A one-dimensional cluster ABC with contact forces

The real line holds one particle A of mass 1, one particle B of mass 1 and one particle C of mass 3. H = Σpᵢ²/2mᵢ + Σgᵢⱼδ(xᵢ − xⱼ) over three pairs (ħ = 1), where g(AB) = −1, g(AC) = −1 and g(BC) = −2. Is ABC stable, and where is the bottom E of its spectrum?

Decimal bounds, including those on the margin of stability, are rounded outwards (lower ones down, upper ones up). Percentages come from the printed bounds.

A pair of reduced mass μ has the cusp exp(−κ|x|), with κ = −μg: κ(AB) = 1 × 1/2 = 1/2, κ(AC) = 1 × 3/4 = 3/4 and κ(BC) = 2 × 3/4 = 3/2. So AB is bound at −½ × 1/2 × 1 = −1/4, AC is bound at −½ × 3/4 × 1 = −3/8 and BC is bound at −½ × 3/2 × 2 = −3/2.

Hall–Post: the internal kinetic energy is the sum of the pairs' relative ones with weights (mᵢ + mⱼ)/5, and each weight divides that pair's energy. That gives E ≥ −(1/4)/(2/5) − (3/8)/(4/5) − (3/2)/(4/5) = −95/32 ≥ −2.9688.

Barta: E is at least the least Hψ/ψ of any positive ψ. The product ψ of the three cusps cancels every δ, and decays in each gap at the rate a = Σκ of the pairs spanning it. With vᵢ = −∂ᵢ ln ψ/mᵢ, the three orderings up to reflection have
ordering | a | v | Hψ/ψ = −Σ½mv² | probability
ABC | 5/4, 9/4 | −5/4, −1, 3/4 | −25/32 − 1/2 − 27/32 = −17/8 | 4/11
ACB | 5/4, 2 | −5/4, −1/4, 2 | −25/32 − 3/32 − 2 = −23/8 | 9/22
BAC | 2, 9/4 | −2, −1/4, 3/4 | −2 − 1/32 − 27/32 = −23/8 | 5/22
The least value, in ACB and BAC, proves E ≥ −23/8 = −2.8750. The probabilities go as 1/Πa, and averaging gives E ≤ −229/88 ≤ −2.6022.

The v need not be a gradient. Squaring ∂ᵢ + mᵢvᵢ proves E ≥ −max Σ½mv² whenever the separation speeds of two neighbours, before and after their exchange, add up to at least −2g: 2 for AB, 2 for AC and 4 for BC. The optimum rounds to this, with v reversed and negated in mirror images.
ordering | v | Σ½mv²
ABC | −1.43, −1.06, 0.83 | 2.6176
ACB | −1.24, −0.22, 1.89 | 2.62745
BAC | −1.89, −0.26, 0.72 | 2.59745
In ACB, for instance, AC has 1.02 + 0.98 = 2 with CAB and CB has 2.11 + 1.89 = 4 with ABC. Hence E ≥ −2.62745.

For an upper bound, let the rate in a gap depend freely on the two groups that it separates: a = 1.3 for A–BC, 1.9 for B–AC and 2.3 for C–AB.
ordering | probability, rounded to sum to 1 | v | Σ½mv² | contacts Σga
ABC | 0.3454 | −1.3, −1, 23/30 | 2.227 | −1.3 − 4.6 = −5.9
ACB | 0.4182 | −1.3, −0.2, 1.9 | 2.710 | −1.3 − 3.8 = −5.1
BAC | 0.2364 | −1.9, −0.4, 23/30 | 2.767 | −1.9 − 2.3 = −4.2
The unrounded entries give E ≤ −2.6072, and sums of 3, 8 and 24 such functions give −2.6086, −2.6107 and −2.6109 (0.31 s).

Against E ≤ −2.6109, relative gaps are 14% for Hall–Post, 10% for Barta and 0.23% for the unrounded v, whose bound is −2.6169 (5 ms). Uncertified, the optimum's multipliers (and the trial state) give probability 0.429 (0.422) to ACB, 0.326 (0.341) to ABC and 0.245 (0.237) to BAC, while ⟨δ⟩ is 0.93 (0.91) for AB, 1.06 (1.07) for AC and 1.62 (1.62) for BC.

Thresholds are −3/2 for A + BC, −3/8 for B + AC and −1/4 for C + AB. So ABC is stable, by at least 1.1109 and at most 1.1169, against A + BC.